Ising model on the bcc lattice: how to share the energy among clusters

The infinite bcc lattice consists of the integer points (x, y, z) with all three coordinates even or all odd, with metric R² = x² + y² + z². Each site has a spin σ = ±1, and H = Σ J σᵢσⱼ − Σ h σᵢ, counting each pair once, with couplings labelled by symmetry class.

class | R² | example | pairs per site
1 | 3 | (0,0,0) to (1,1,1) | 4
2 | 4 | (0,0,0) to (2,0,0) | 3

Bound the ground-state energy per site, E₀, for (J₁, J₂, h) = (4, 1, 3), (5, 3, 28) and (4, 3, 15).

With spatial averages M = ⟨σ⟩ and C = ⟨σᵢσⱼ⟩, the energy per site is E = 4J₁C₁ + 3J₂C₂ − hM. If a cluster's energy ε averages to E over its symmetry images, then E₀ ≥ min ε. Equal shares divide each coefficient by the number of such terms in the cluster. Optimized shares, from a linear program, move weight between terms that are congruent under the lattice's symmetries. Consistent marginals also allow differences of congruent products that are not in H, which average to zero too. Every bound is checked exactly on all states. The clusters need not be nested, and a site's letter also stands for its value.

sites | cluster | terms in M, C₁, C₂ | states up to symmetry
9 | a (0,0,0), b (2,0,0), c (0,2,0), d (2,2,0), e (1,1,1), f (0,0,2), g (2,0,2), k (0,2,2), l (2,2,2) | 9, 8, 12 | 44
12 | a (0,0,0), b (2,0,0), c (0,2,0), d (2,2,0), e (1,−1,1), f (−1,1,1), g (3,1,1), k (1,3,1), l (0,0,2), m (2,0,2), o (0,2,2), p (2,2,2) | 12, 16, 12 | 354
14 | a (1,1,−1), b (0,0,0), c (2,0,0), d (0,2,0), e (2,2,0), f (1,−1,1), g (−1,1,1), k (3,1,1), l (1,3,1), m (0,0,2), o (2,0,2), p (0,2,2), r (2,2,2), s (1,1,3) | 14, 24, 12 | 554

For (4, 1, 3), take σ = −1 only where x ≡ 0 mod 2 (2-site cell, B2 order). Its moments (M, C₁, C₂) are (0, −1, 1), so E₀ ≤ −13. The table gives a lowest state of each cluster under equal shares, and its lower bounds. Gaps, in brackets, are relative to the ordering energy (a uniformly random configuration’s energy minus this one’s), 13. Consistent marginals gain nothing over optimized shares on these clusters.

sites | lowest state | equal | optimized
9 | ++++−++++ | −46/3 (18%) | −13
12 | ++++−−−−++++ | −14 (7.7%) | −13
14 | −++++−−−−++++− | −94/7 (3.3%) | −13

So E₀ = −13. On 9 sites equal shares pick ++++−++++, which, averaged over the cluster's symmetries, gives ⟨e⟩ = −1 but ⟨a⟩ = 1, although these are congruent.

For (5, 3, 28), take σ = −1 only where x + y + z ≡ 0 mod 4 (4-site cell, D0₃ order). Its moments are (1/2, 0, 0), so E₀ ≤ −14. Gaps, in brackets, are relative to the ordering energy, 14. Consistent marginals gain nothing over optimized shares on these clusters.

sites | lowest state | equal | optimized
9 | ++++−++++ | −295/9 (134%) | −19 (36%)
12 | ++++−−−−++++ | −61/3 (45%) | −19 (36%)
14 | ++−−+++++−++−+ | −21 (50%) | −19 (36%)

So −19 ≤ E₀ ≤ −14.

For (4, 3, 15), take σ = −1 only where x + y + z ≡ 0, 1 mod 4 (4-site cell, B32 order). Its moments are (0, 0, −1), so E₀ ≤ −9. Gaps, in brackets, are relative to the ordering energy, 9. Consistent marginals gain nothing over optimized shares on these clusters.

sites | lowest state | equal | optimized
9 | ++++−++++ | −56/3 (107%) | −40/3 (48%)
12 | +−−+++++−++− | −14 (56%) | −40/3 (48%)
14 | ++−−+++++−++−+ | −108/7 (71%) | −40/3 (48%)

So −40/3 ≤ E₀ ≤ −9.

The linear programs for the two largest clusters took 0.2 s on 12 sites and 0.2 s on 14 sites.